Bazley's bounds for a two-electron quantum dot

Two electrons in ℝ² have H = ½(p₁² + p₂² + r₁² + r₂²) + V in oscillator units, with V = 0.3/r at distance r. In effective atomic units that is ω = 100/9. E is the third level with relative angular momentum 0 (a singlet) and an unexcited centre of mass.

Bounds are rounded outwards (lower ones down, upper ones up). Gaps and other percentages come from the printed numbers.

Write the state as f(r) times the free exp(−r²/4). On f, H = 2 + K + V, and means ⟨…⟩ have the weight r exp(−r²/2). Here Krᵏ = k rᵏ − k² rᵏ⁻², so Kr² = −4 + 2r² and Kr⁴ = −16r² + 4r⁴. ⟨Krᵏ⟩ = 0 and ⟨r⟩ = μ = √(π/2) ≈ 1.253314 give ⟨r²⟩ = 2, ⟨r³⟩ = 3μ, ⟨r⁴⟩ = 8, ⟨r⁵⟩ = 15μ, ⟨r⁶⟩ = 48, ⟨r⁷⟩ = 105μ, ⟨r⁸⟩ = 384 and ⟨r⁹⟩ = 945μ.

K has eigenfunctions f₀ = 1, f₁ = 1 − (1/2)r² and f₂ = 1 − r² + (1/8)r⁴, at 0, 2 and 4, and ⟨f₁²⟩ = ⟨1 − r² + (1/4)r⁴⟩ = 1 − 2 + 2 = 1 and ⟨f₂²⟩ = ⟨1 − 2r² + (5/4)r⁴ − (1/4)r⁶ + (1/64)r⁸⟩ = 1 − 4 + 10 − 12 + 6 = 1. If P projects on the first n, Schwarz's inequality gives Bazley's V ≥ P(PV⁻¹P)⁻¹P. K plus this smaller operator is an n × n matrix with all other levels untouched, so its levels are lower bounds. V⁻¹ = r/0.3 needs
⟨f₀|r|f₀⟩ = ⟨r⟩ = μ
⟨f₀|r|f₁⟩ = ⟨r − (1/2)r³⟩ = μ − (3/2)μ = −(1/2)μ
⟨f₁|r|f₁⟩ = ⟨r − r³ + (1/4)r⁵⟩ = μ − 3μ + (15/4)μ = (7/4)μ
⟨f₀|r|f₂⟩ = ⟨r − r³ + (1/8)r⁵⟩ = μ − 3μ + (15/8)μ = −(1/8)μ
⟨f₁|r|f₂⟩ = ⟨r − (3/2)r³ + (5/8)r⁵ − (1/16)r⁷⟩ = μ − (9/2)μ + (75/8)μ − (105/16)μ = −(11/16)μ
⟨f₂|r|f₂⟩ = ⟨r − 2r³ + (5/4)r⁵ − (1/4)r⁷ + (1/64)r⁹⟩ = μ − 6μ + (75/4)μ − (105/4)μ + (945/64)μ = (145/64)μ.
Normalized, V⁻¹ ≈ [[4.178, −2.089, −0.5222], [−2.089, 7.311, −2.872], [−0.5222, −2.872, 9.465]], which is inverted before rounding.
For n = 3, inverting and adding K gives [[0.2972, 0.1037, 0.0479], [0.1037, 2.1915, 0.0638], [0.0479, 0.0638, 4.1277]], with third eigenvalue 4.130 < 6, so E − 2 ≥ 4.130.

Rayleigh–Ritz in the same functions gives upper bounds. Here are the bounds on E − 2, with gaps relative to V's shift of this level, about 0.237.
n | lower | upper | gap
3 | 4.130 | 4.261 | 55%
4 | 4.158 | 4.248 | 38%
8 | 4.190 | 4.241 | 22%
16 | 4.206 | 4.239 | 14%
32 | 4.216 | 4.238 | 9.3%
The last step divides the gap by 14/9.3 ≈ 1.5 ≈ 2^0.6, and 95% of the rest is the lower bound's, measured from the middle of the final enclosure. Even functions miss the cusp f′(0)/f(0) = 3/10. Inner projections and Rayleigh–Ritz on 8 powers of r, odd ones included (30 ms), give 4.236843272 ≤ E − 2 ≤ 4.236843309. Altogether 6.236843272 ≤ E ≤ 6.236843309.